Exactly solvable pieces for the mixed-spin (3/2, 1/2) Heisenberg model on the Cairo pentagonal lattice, J = (1, 1)

Spins 3/2 (A sites) and 1/2 (B sites) sit on the infinite Cairo pentagonal lattice (the dual of the tiling 3².4.3.4). Its 2D cell has six sites (A1, A2, B1 to B4), and B2(0,−1) is B2 shifted by (0,−1) cells. Each cell's ten bonds form two symmetry classes:
class 1, J₁ = 1: A1–B1, A1–B2(0,−1), A1–B3, A1–B4, A2–B1(1,0), A2–B2, A2–B3, A2–B4(1,1) (making a connected net)
class 2, J₂ = 1: B1–B2, B3–B4(1,0) (making dimers)
H = Σ J Sᵢ·Sⱼ counts each bond once, with ħ = 1. Bound the ground-state energy per site, e.

Decimal bounds are rounded outwards (lower ones down, upper ones up). Gaps and percentages come from the printed numbers.

Let cₖ be the mean of ⟨S·S⟩ over class k. The classes have 4/3 and 1/3 bonds per site, so e = (4/3)c₁ + (1/3)c₂. An operator inequality on a small piece, averaged over its symmetry copies, constrains c₁ and c₂ in any state. Minimizing e under such constraints gives a lower bound. A piece's sites are numbered as listed, and a sum of spins shares its letter with its quantum number.

Single bonds allow −5/4 ≤ c₁ ≤ 3/4 for spins 1/2 and 3/2 and −3/4 ≤ c₂ ≤ 1/4 for spins 1/2 and 1/2, so e ≥ −23/12, with the optimum c = (−5/4, −3/4).

Stars.
(a) On the two-arm star {B1, A1, A2(−1,0)}, K = S₂+S₃ and T = S₁+K give S₁·K = (1/2)T(T+1) − (1/2)K(K+1) − 3/8, with minimum −2 at (K, T) = (3, 5/2) (next −3/2 at (2, 3/2), then −1 at (1, 1/2)). Its two bonds of class 1 give 2c₁ ≥ −2, which the last optimum's −5/2 violates.
(b) On the three-arm star {B1, B2, A1, A2(−1,0)}, K = S₂+S₃+S₄ and T = S₁+K give S₁·K = (1/2)T(T+1) − (1/2)K(K+1) − 3/8, with minimum −9/4 at (K, T) = (7/2, 3) (next −7/4 at (5/2, 2), then −5/4 at (3/2, 1)). Its bonds 1–3, 1–4 (class 1) and 1–2 (class 2) give 2c₁ + c₂ ≥ −9/4, which the last optimum's −13/4 violates.
By (a) and (b), e = (1/3)(2c₁) + (1/3)(2c₁ + c₂) ≥ −2/3 − 3/4 = −17/12, now at c = (−1, −1/4).

Trial states give upper bounds.
Put B1, B2, B3 and B4 down and A1 and A2 up in every cell. Then 8 of 8 and 0 of 2 bonds are antiparallel, so c = (−3/4, 1/4) and e ≤ −11/12 < −0.9166.
On each antiparallel bond, with i up and j down, now apply exp(−2iθ SˣᵢSʸⱼ), and write s = sin θ, u = cos θ. These gates commute, and a partner of spin S shortens a site's mean spin by u^(2S). Summing 2S over a site's partners gives m = 4 (A1, A2) and 6 (B1, B2, B3, B4). With g = uᵐ⁻¹, a gated bond's ⟨S·S⟩ is multiplied by gᵢgⱼ + s(gᵢ + gⱼ), and any other's by u^(2S) for each partner that its ends don't share:
  c₁ = −(3/4)u⁸ − (3/4)su³ − (3/4)su⁵
  c₂ = (1/4)u¹²
At s = 0.23, c ≈ (−0.9130, 0.1804) and e ≤ −1.1572.
Or isolate the two-arm stars {A1, B1, B4} and {A2, B2, B3}, repeated in every cell. Rotation-averaged ground states make all other bonds vanish. On {A1, B1, B4}, K = S₂+S₃ and T = S₁+K give S₁·K = (1/2)T(T+1) − (1/2)K(K+1) − 15/8, with minimum −5/2 at (K, T) = (1, 1/2). So e ≤ (−2 × 5/2)/6 = −5/6 < −0.8333.

Each row keeps the pieces above it, except in the last column. Gaps run from the exact fractions above to the −1.1572 of the gated state, relative to its magnitude.
pieces added | inequalities kept for these pieces (the strongest for each left side) | e ≥ | gap | e ≥ from these and single bonds
single bonds | 4 | −1.9167 | 66% | −1.9167
stars | 3 | −1.4167 | 22% | −1.4167
Of the inequalities kept in all rows together, one isn't printed above, as no bound in the table needs it.

So −1.4167 ≤ e ≤ −1.1572. The gated state leaves slack 0.1740 in (a) and 0.6044 in (b). Multiplied by 1/3 and 1/3, that is 22% and 78% of the gap of 0.2595. With e ≤ −1.1572, the inequalities above force −1.000 ≤ c₁ ≤ −0.680.